Conserved strings in an Ising model with transverse fields on some sites on a graph of five sites and five bonds

Each site has a spin ½ with Pauli matrices X, Y, Z, and a string is a product of these. Find the lowest eigenvalue E₀, and the next, of
  (a) H = −3Z₁Z₂ − 3Z₁Z₃ − 4Z₂Z₄ − 4Z₃Z₄ − Z₄Z₅ − 4X₄
  (b) H = −4Z₁Z₂ − 4Z₁Z₃ − 4Z₂Z₄ − 4Z₃Z₄ − 4Z₄Z₅ − 4X₂ − X₃
  (c) H = −4Z₁Z₂ − 4Z₁Z₃ − 4Z₂Z₄ − 4Z₃Z₄ − 4Z₄Z₅ − 2X₁ − X₅
  (d) H = −2Z₁Z₂ − 2Z₁Z₃ − 2Z₂Z₄ − 2Z₃Z₄ − 4Z₄Z₅ − 4X₁ − X₅

Lower bounds are rounded down. Percentages come from the rounded numbers as printed.

(a) A sum Σ aP of mutually anticommuting strings squares to Σ a², so it is at least −√(Σ a²). Splitting the terms into such groups,
  −4X₄ − 4Z₂Z₄ ≥ −√(16 + 16) = −4√2
  −3Z₁Z₂ − 3Z₁Z₃ − 4Z₃Z₄ − Z₄Z₅ ≥ −11 (term by term)
and E₀ ≥ −11 − 4√2 ≥ −16.6569.

The independent strings q₁ = Z₁Z₂, q₂ = Z₁Z₃ and q₃ = Z₂Z₅ commute with each other and with every term, so each can be set to ±1. Since Z₃Z₄ = q₁q₂·Z₂Z₄, Z₄Z₅ = q₃·Z₂Z₄, Z₁Z₂ = q₁, Z₁Z₃ = q₂,
  H = −3q₁ − 3q₂ + (−4 − 4q₁q₂ − q₃)Z₂Z₄ − 4X₄.
Here Z₂Z₄ and X₄ anticommute. In a sector their sum is traceless, and gives a square root with either sign.

Each row is a sector. Its lowest level is the constant, if any, minus the length of each vector of coefficients.
q₁ q₂ q₃ | constant | coefficients of Z₂Z₄, X₄ | lowest level
+ + + | −6 | (−9, −4) | −6 − √97 ≈ −15.849
+ + − | −6 | (−7, −4) | −6 − √65 ≈ −14.062
+ − + | 0 | (−1, −4) | −√17 ≈ −4.123
+ − − | 0 | (1, −4) | −√17 ≈ −4.123
− + + | 0 | (−1, −4) | −√17 ≈ −4.123
− + − | 0 | (1, −4) | −√17 ≈ −4.123
− − + | 6 | (−9, −4) | 6 − √97 ≈ −3.849
− − − | 6 | (−7, −4) | 6 − √65 ≈ −2.062

Each choice of the q's and of the roots' signs holds two states. So E₀ = −6 − √97 ≈ −15.8489, with two states. The next level is −6 − √65, and the gap is −√65 + √97 ≈ 1.7866. The first bound was 5.1% too low.

(b) Grouping the terms,
  −4X₂ − 4Z₁Z₂ ≥ −√(16 + 16) = −4√2
  −X₃ − 4Z₁Z₃ ≥ −√(1 + 16) = −√17
  −4Z₂Z₄ − 4Z₃Z₄ − 4Z₄Z₅ ≥ −12 (term by term)
and E₀ ≥ −12 − 4√2 − √17 ≥ −21.7800.

The independent strings q₁ = Z₁Z₄ and q₂ = Z₄Z₅ commute with each other and with every term, so each can be set to ±1. Since Z₂Z₄ = q₁·Z₁Z₂, Z₃Z₄ = q₁·Z₁Z₃, Z₄Z₅ = q₂,
  H = −4q₂ + (−4 − 4q₁)Z₁Z₂ − 4X₂ + (−4 − 4q₁)Z₁Z₃ − X₃.
Here Z₁Z₂ and X₂ anticommute, and Z₁Z₃ and X₃ anticommute, while the two groups commute. In a sector both groups and their product are traceless, so each gives a square root with either sign.

q₁ q₂ | constant | coefficients of Z₁Z₂, X₂ | coefficients of Z₁Z₃, X₃ | lowest level
+ + | −4 | (−8, −4) | (−8, −1) | −4 − 4√5 − √65 ≈ −21.007
+ − | 4 | (−8, −4) | (−8, −1) | 4 − 4√5 − √65 ≈ −13.007
− + | −4 | (0, −4) | (0, −1) | −9
− − | 4 | (0, −4) | (0, −1) | −1

Each choice of the q's and of the roots' signs holds two states. So E₀ = −4 − 4√5 − √65 ≈ −21.0065, with two states. The next level is 4 − 4√5 − √65, and the gap is 8. The first bound was 3.7% too low.

(c) Grouping the terms,
  −2X₁ − 4Z₁Z₂ ≥ −√(4 + 16) = −2√5
  −X₅ − 4Z₄Z₅ ≥ −√(1 + 16) = −√17
  −4Z₁Z₃ − 4Z₂Z₄ − 4Z₃Z₄ ≥ −12 (term by term)
and E₀ ≥ −12 − 2√5 − √17 ≥ −20.5953.

The independent strings q₁ = Z₂Z₃ and q₂ = Z₂Z₄ commute with each other and with every term, so each can be set to ±1. Since Z₁Z₃ = q₁·Z₁Z₂, Z₂Z₄ = q₂, Z₃Z₄ = q₁q₂,
  H = −4q₂ − 4q₁q₂ + (−4 − 4q₁)Z₁Z₂ − 2X₁ − 4Z₄Z₅ − X₅.
Here Z₁Z₂ and X₁ anticommute, and Z₄Z₅ and X₅ anticommute, while the two groups commute. In a sector both groups and their product are traceless, so each gives a square root with either sign.

q₁ q₂ | constant | coefficients of Z₁Z₂, X₁ | coefficients of Z₄Z₅, X₅ | lowest level
+ + | −8 | (−8, −2) | (−4, −1) | −8 − 3√17 ≈ −20.369
+ − | 8 | (−8, −2) | (−4, −1) | 8 − 3√17 ≈ −4.369
− + | 0 | (0, −2) | (−4, −1) | −2 − √17 ≈ −6.123
− − | 0 | (0, −2) | (−4, −1) | −2 − √17 ≈ −6.123

Each choice of the q's and of the roots' signs holds two states. So E₀ = −8 − 3√17 ≈ −20.3693, with two states. The next level is −8 − √17, from a positive root in the row (+ +), and the gap is 2√17 ≈ 8.2462. The first bound was 1.1% too low.

(d) Grouping the terms,
  −4X₁ − 2Z₁Z₂ ≥ −√(16 + 4) = −2√5
  −X₅ − 4Z₄Z₅ ≥ −√(1 + 16) = −√17
  −2Z₁Z₃ − 2Z₂Z₄ − 2Z₃Z₄ ≥ −6 (term by term)
and E₀ ≥ −6 − 2√5 − √17 ≥ −14.5953.

As before,
  H = −2q₂ − 2q₁q₂ + (−2 − 2q₁)Z₁Z₂ − 4X₁ − 4Z₄Z₅ − X₅.

q₁ q₂ | constant | coefficients of Z₁Z₂, X₁ | coefficients of Z₄Z₅, X₅ | lowest level
+ + | −4 | (−4, −4) | (−4, −1) | −4 − 4√2 − √17 ≈ −13.780
+ − | 4 | (−4, −4) | (−4, −1) | 4 − 4√2 − √17 ≈ −5.780
− + | 0 | (0, −4) | (−4, −1) | −4 − √17 ≈ −8.123
− − | 0 | (0, −4) | (−4, −1) | −4 − √17 ≈ −8.123

Each choice of the q's and of the roots' signs holds two states. So E₀ = −4 − 4√2 − √17 ≈ −13.7800, with two states. The next level is −4 − √17, and the gap is 4√2 ≈ 5.6569. The first bound was 5.9% too low.